Building a superpotential for a hypernuclear Woods–Saxon well, one function at a time

In the continuum in three dimensions, H = −18∇² + V(r), in MeV and fm, with V(r) = −28/(1 + e^((r − 6.25)/0.625)). Bound the lowest level E with ℓ = 2 and with ℓ = 4 by factorizing H. Errors are relative to the binding energy.

Bounds are rounded outwards (lower ones down, upper ones up). Errors come from the printed numbers, unless stated otherwise.

For ℓ = 2 and any φ(r), let A = d/dr − 3/r + φ. On reduced radial functions H = 18A†A + L, where L = V + 18(φ′ + 6φ/r − φ²), so E ≥ inf L (Barta), as A†A ≥ 0. If the solution of Au = 0 has a finite norm and energy, it gives the upper bound ⟨L⟩. Maximizing inf L is a convex problem. Of 27 candidate terms, each step adds the one that does best and can be rounded and proved in interval arithmetic, with near ties going to the shorter formula. A few of the others, picked by rank, are compared with it, using unrounded and uncertified optima. The tables give each step's bounds, L at a few radii, and the time to round and prove the lower bound. Errors are measured from the middle of the node count's interval.

1. Alone, r e^(−0.0025r²) leaves an error of 18%. Using r e^(−0.05r) instead would make it 1.2 times as large, and using r/√(25 + r²) instead would make it 1.3 times as large. With φ = 0.136r e^(−0.0025r²), L = 17.136e^(−0.0025r²) − 0.01224r²e^(−0.0025r²) − 0.332928r²e^(−0.005r²) − 28/(1 + e^(1.6r − 10)) ≥ −16.5, tightest at r ≈ 4.6 and 16.
2. Adding r e^(−0.05r) removes 7.9% of the error. That gain would be 78% as large with r/(400 + r²), under 1% with 1/√r and under 1% with a constant. With φ = 0.3r e^(−0.0025r²) − 0.201r e^(−0.05r), L = 37.8e^(−0.0025r²) − 0.027r²e^(−0.0025r²) − 1.62r²e^(−0.005r²) − 25.326e^(−0.05r) + 0.1809r e^(−0.05r) + 2.1708r²e^(−0.0025r(20 + r)) − 0.727218r²e^(−0.1r) − 28/(1 + e^(1.6r − 10)) ≥ −16.3, tightest at r ≈ 4.5, 14 and 41.

A validated node count gives −13.96 < E < −13.95.
step | lower | error | upper | error | L(2) | L(3.4) | L(4.5) | L(5.7) | L(8) | time
1 | −16.5 | 18% | u ∉ L² | – | −12.4 | −14.8 | −16.4 | −13.6 | −3.1 | 20 ms
2 | −16.3 | 17% | u ∉ L² | – | −14.2 | −15.2 | −16.2 | −13.2 | −3.7 | 40 ms

At step 2 the dual optimum (uncertified), the lowest-energy distribution that these terms can't rule out, puts probabilities 0.9061, 0.0893 and 0.0046 at r ≈ 4.57, 14.2 and 41.3. Its ⟨r⟩ ≈ 5.60 and ⟨V⟩ ≈ −23.8 compare with the true 4.54 and −24.1.

For ℓ = 4, L = V + 18(φ′ + 10φ/r − φ²).

1. Alone, r/(100 + r²) leaves an error of 174%. Using r e^(−0.01r²) instead would make it about the same, and using r e^(−0.1r) instead would make it about the same. With φ = 20r/(100 + r²), L = −28/(1 + e^(1.6r − 10)) + 3960/(100 + r²) − 7920r²/(100 + r²)² ≥ −5.72, tightest at r ≈ 5.1. Here u = r⁵ (100 + r²)⁻¹⁰.
2. Adding r/√(25 + r²) removes 15% of the error. That gain would be 87% as large with r e^(−0.01r²). With φ = 31r/(100 + r²) − 0.53r/√(25 + r²), L = −28/(1 + e^(1.6r − 10)) − 104.94/√(25 + r²) − 5.0562r²/(25 + r²) + 6138/(100 + r²) + 9.54r²/(25 + r²)^(3/2) + 591.48r²/((100 + r²)√(25 + r²)) − 18414r²/(100 + r²)² ≥ −5.18, tightest at r ≈ 5.2, 14 and ∞.

A validated node count gives −2.087 < E < −2.086.
step | lower | error | upper | error | L(3) | L(4.3) | L(5.4) | L(6.7) | L(10) | time
1 | −5.72 | 174% | −1.30 | 38% | 2.48 | −3.83 | −5.47 | 1.23 | −0.07 | 20 ms
2 | −5.18 | 148% | u ∉ L² | – | 3.99 | −2.72 | −5.08 | 0.67 | −1.71 | 40 ms